Proving Temple's hypothesis for ¹A₁′, ³E₁′ and ¹E₁′ in H₇⁵⁺ (regular heptagon, R = 1.25 bohr)

Two electrons move in the continuum around fixed nuclei: H(1), H(2), H(3), H(4), H(5), H(6) and H(7) go round a regular heptagon of side R, where R = 1.25. In atomic units Ĥ = h₁ + h₂ + 1/r₁₂, with h = −∇²/2 − 1/r_H(1) − 1/r_H(2) − 1/r_H(3) − 1/r_H(4) − 1/r_H(5) − 1/r_H(6) − 1/r_H(7). Energies omit the nuclear repulsion, 7·1/1.25 + 7·1/2.252 + 7·1/2.809 ≈ 11.200. The point group is D7h, with H(1) at (1.44, 0, 0) and the others placed by symmetry. In each of the sectors ¹A₁′ (totally symmetric), ³E₁′ (transforming like x) and ¹E₁′, the levels are E₀ ≤ E₁ ≤ …, with each multiplet counted once. How much repulsion must a bound on E₁ keep for Temple's inequality to bound E₀?

Bounds are rounded outwards (lower ones and ρ down, upper ones up). Gaps and widths come from the printed numbers, and the gaps are rounded up.

For a normalized ψ of K symmetrized correlated Gaussians, λ = ⟨Ĥ⟩ is an upper bound and r = (Ĥ − λ)ψ is the residual. If λ < ρ ≤ E₁, then (Ĥ − E₀)(Ĥ − ρ) ≥ 0, which gives Temple's E₀ ≥ λ − ‖r‖²/(ρ − λ). Even with half its kinetic energy, h is certified to stay above −4.9. So with T the electrons' kinetic energy and any s > 0, Ĥ + c ≥ (T + s)/2 for c = 9.8 + s/2. Dividing the product by Ĥ + c discounts the residual's short wavelengths, and gives the weighted bound E₀ ≥ λ − μ(ρ + c)/(ρ − λ) for a certified μ ≥ 2⟨r|(T + s)⁻¹|r⟩. Both norms are rounded up far enough to cover the rounding of λ.

The states of h below −1.72 are counted by the eigenvalues above 1 of its Birman–Schwinger kernel. Expanding that in 980 Sturmians, with a bound on the rest, shows that eigenvalue number 15 is at most 0.933, so there are only 14: 3×a₁′ + 2×e₁′ + e₂′ + a₂″ + e₁″ + e₃′. Gaussian orbitals |i⟩ approximate those, and a₂″ + 2×a₁′ + e₁″ + e₁′ + e₃′ more, marked °, allow for correlation. Bounds on their residuals prove h ≥ Σ eᵢ|i⟩⟨i| − 1.72(1 − P), where P projects on all 23. These are the main ones used below, with their radius about the centre of charge and their e:

orbital | √⟨r²⟩ | e
1a₁′ | 1.38 | −4.139
1e₁′ | 1.63 | −3.539
1e₂′ | 1.91 | −2.701
2a₁′ | 2.1 | −2.352
2e₁′ | 3.0 | −1.813
3e₁′° | 2.7 | −1.060

Without repulsion a configuration has its bare energy, the sum of its e. A state with an electron outside P is only known to lie above −4.139 − 1.72 = −5.859, a ceiling on every bound from these orbitals. Bazley's projection restores part of the repulsion: by Cauchy–Schwarz, 1/r₁₂ is at least the operator that is (Q r₁₂ Q)⁻¹ on a set Q of configurations and 0 elsewhere, so that replacement lowers every level. A bound is set either by an eigenvalue of the matrix inside Q or by something left outside. Q starts from the lowest two configurations. Each later step adds the lowest one outside if that holds the bound down, and otherwise the one that gains most at that step. The first few give a certificate: with their bare energies D on a diagonal and a rounded matrix M ≥ Q r₁₂ Q, completing squares in D + M⁻¹ − x leaves as many negative ones as there are eigenvalues below x. That is done with the exact M⁻¹ and shown rounded, without terms under 0.0005, and rounding M and x can leave it a little below the table's row for the same configurations. The conclusions use each table's last row, and not these short certificates. Each table also shows how far below λ the two bounds on E₀ fall with that ρ, rounded up.

¹A₁′ has 5·6/2 (a₁′⊗a₁′) + 3·4/2 (e₁′⊗e₁′) + 1·2/2 (e₂′⊗e₂′) + 2·3/2 (a₂″⊗a₂″) + 2·3/2 (e₁″⊗e₁″) + 2·3/2 (e₃′⊗e₃′) = 31 configurations. With K = 64 (83 s), λ = −7.6417229, ‖r‖² = 0.0363, s = 1, c = 10.3 and μ = 1.44×10⁻⁵.

added to Q | its bare energy | ρ set by | ρ | ρ − λ | Temple gap | weighted gap
nothing |  | (1e₁′)² | −7.078 | 0.5637229 | 0.0644 | 0.0000824
(1a₁′)² | −4.139 − 4.139 = −8.278 | (1e₁′)² | −7.078 | 0.5637229 | 0.0644 | 0.0000824
(1e₁′)² | −3.539 − 3.539 = −7.078 | Q's matrix | −6.524 | 1.1177229 | 0.0325 | 0.0000487
(1e₂′)² | −2.701 − 2.701 = −5.402 | Q's matrix | −6.494 | 1.1477229 | 0.0317 | 0.0000478
1e₁′ 2e₁′ | −3.539 − 1.813 = −5.352 | 1a₁′ 2a₁′ | −6.491 | 1.1507229 | 0.0316 | 0.0000477
1a₁′ 2a₁′ | −4.139 − 2.352 = −6.491 | Q's matrix | −6.481 | 1.1607229 | 0.0313 | 0.0000474
1e₁′ 3e₁′° | −3.539 − 1.060 = −4.599 | Q's matrix | −6.476 | 1.1657229 | 0.0312 | 0.0000473
all 31 |  | Q's matrix | −6.450 | 1.1917229 | 0.0305 | 0.0000466

Dropping the repulsion already gives ρ > λ. For the first three, with x = −6.495:

rows of M | rows of M⁻¹, to four decimals | diagonal of D + M⁻¹ − x
1.801  −0.556  −0.070 | 0.6132  0.1806  0.0567 | −1.1698
−0.556  2.056  −0.536 | 0.1806  0.5688  0.1288 | −0.0142
−0.070  −0.536  2.466 | 0.0567  0.1288  0.4351 | 1.5281

The quadratic form is about 1.528(v₃ + 0.037v₁ + 0.084v₂)² − 1.172(v₁ − 0.150v₂)² + 0.0013v₂². Outside Q nothing is below 1a₁′ 2a₁′ at −6.491, so E₁ ≥ −6.495, against the table's −6.494.

³E₁′ has 5·3 (a₁′⊗e₁′) + 3·1 (e₁′⊗e₂′) + 1·2 (e₂′⊗e₃′) + 2·2 (a₂″⊗e₁″) + 2·1/2 (e₃′⊗e₃′) = 25 configurations. With K = 64 (80 s), λ = −7.218520, ‖r‖² = 0.0513, s = 2, c = 10.8 and μ = 3.92×10⁻⁵.

added to Q | its bare energy | ρ set by | ρ | ρ − λ | Temple gap | weighted gap
nothing |  | 1e₁′ 1e₂′ | −6.240 | 0.978520 | 0.0525 | 0.000183
1a₁′ 1e₁′ | −4.139 − 3.539 = −7.678 | 1e₁′ 1e₂′ | −6.240 | 0.978520 | 0.0525 | 0.000183
1e₁′ 1e₂′ | −3.539 − 2.701 = −6.240 | 1a₁′ 2e₁′ | −5.952 | 1.266520 | 0.0406 | 0.000151
1a₁′ 2e₁′ | −4.139 − 1.813 = −5.952 | 1e₁′ 2a₁′ | −5.891 | 1.327520 | 0.0387 | 0.000145
1e₁′ 2a₁′ | −3.539 − 2.352 = −5.891 | ceiling | −5.859 | 1.359520 | 0.0378 | 0.000143

Dropping the repulsion already gives ρ > λ. For the first three, with x = −5.799:

rows of M | rows of M⁻¹, to four decimals | diagonal of D + M⁻¹ − x
2.38  −0.39  −0.30 | 0.4366  0.0703  0.0388 | −1.4424
−0.39  2.34  0.15 | 0.0703  0.4400  −0.0145 | −0.0010
−0.30  0.15  3.10 | 0.0388  −0.0145  0.3270 | 0.1740

The quadratic form is about −1.442(v₁ − 0.049v₂ − 0.027v₃)² + 0.175(v₃ − 0.072v₂)² + 0.0015v₂². Outside Q nothing is below 1e₁′ 2a₁′ at −5.891, so E₁ ≥ −5.891.

¹E₁′ has 5·3 (a₁′⊗e₁′) + 3·1 (e₁′⊗e₂′) + 1·2 (e₂′⊗e₃′) + 2·2 (a₂″⊗e₁″) + 2·3/2 (e₃′⊗e₃′) = 27 configurations. With K = 64 (79 s), λ = −6.940576, ‖r‖² = 0.0630, s = 2, c = 10.8 and μ = 7.17×10⁻⁵.

added to Q | its bare energy | ρ set by | ρ | ρ − λ | Temple gap | weighted gap
nothing |  | 1e₁′ 1e₂′ | −6.240 | 0.700576 | 0.0900 | 0.000467
1a₁′ 1e₁′ | −4.139 − 3.539 = −7.678 | 1e₁′ 1e₂′ | −6.240 | 0.700576 | 0.0900 | 0.000467
1e₁′ 1e₂′ | −3.539 − 2.701 = −6.240 | 1a₁′ 2e₁′ | −5.952 | 0.988576 | 0.0638 | 0.000352
1a₁′ 2e₁′ | −4.139 − 1.813 = −5.952 | 1e₁′ 2a₁′ | −5.891 | 1.049576 | 0.0601 | 0.000336
1e₁′ 2a₁′ | −3.539 − 2.352 = −5.891 | ceiling | −5.859 | 1.081576 | 0.0583 | 0.000328

Dropping the repulsion already gives ρ > λ. For the first three, with x = −5.753:

rows of M | rows of M⁻¹, to four decimals | diagonal of D + M⁻¹ − x
1.582  −0.505  −0.343 | 0.6946  0.1484  0.0699 | −1.2304
−0.505  2.289  0.159 | 0.1484  0.4702  −0.0078 | −0.0168
−0.343  0.159  3.072 | 0.0699  −0.0078  0.3337 | 0.1347

The quadratic form is about −1.230(v₁ − 0.121v₂ − 0.057v₃)² + 0.139(v₃ + 0.005v₂)² + 0.0010v₂². Outside Q nothing is below 1e₁′ 2a₁′ at −5.891, so E₁ ≥ −5.891.

Below, E₀ is enclosed by λ and the smallest gap. Separate Ritz calculations bound E₁ from above. The width of E₀'s enclosure is given relative to the ionization energy (the ion's ground energy, from a separate trial function, less this level's upper bound: −4.139 + 7.641 = 3.502 for ¹A₁′, −4.139 + 7.218 = 3.079 for ³E₁′, −4.139 + 6.940 = 2.801 for ¹E₁′).

sector | leading configurations of E₀ → E₁ (uncertified) | E₀ | width | E₁ | E₁ − E₀
¹A₁′ | (1a₁′)² (95%) → (1e₁′)² (91%) | [−7.6417695, −7.6417229] | 0.0013% | [−6.45, −6.402] | [1.191, 1.240]
³E₁′ | 1a₁′ 1e₁′ (99%) → not identified | [−7.218663, −7.218520] | 0.0046% | [−5.859, −5.734] | [1.359, 1.485]
¹E₁′ | 1a₁′ 1e₁′ (95%) → not identified | [−6.940904, −6.940576] | 0.012% | [−5.859, −5.664] | [1.081, 1.277]

The second Ritz value of ψ's Gaussians, −6.397 in ¹A₁′, −5.710 in ³E₁′ and −5.604 in ¹E₁′, is above E₁ and would be a false ρ. The lowest triplet is ³E₁′, as the same methods give ³A₂′ ≥ −6.589, ³E₂′ ≥ −6.370, ³A₂″ ≥ −6.301 and at least −6.038 in every other sector.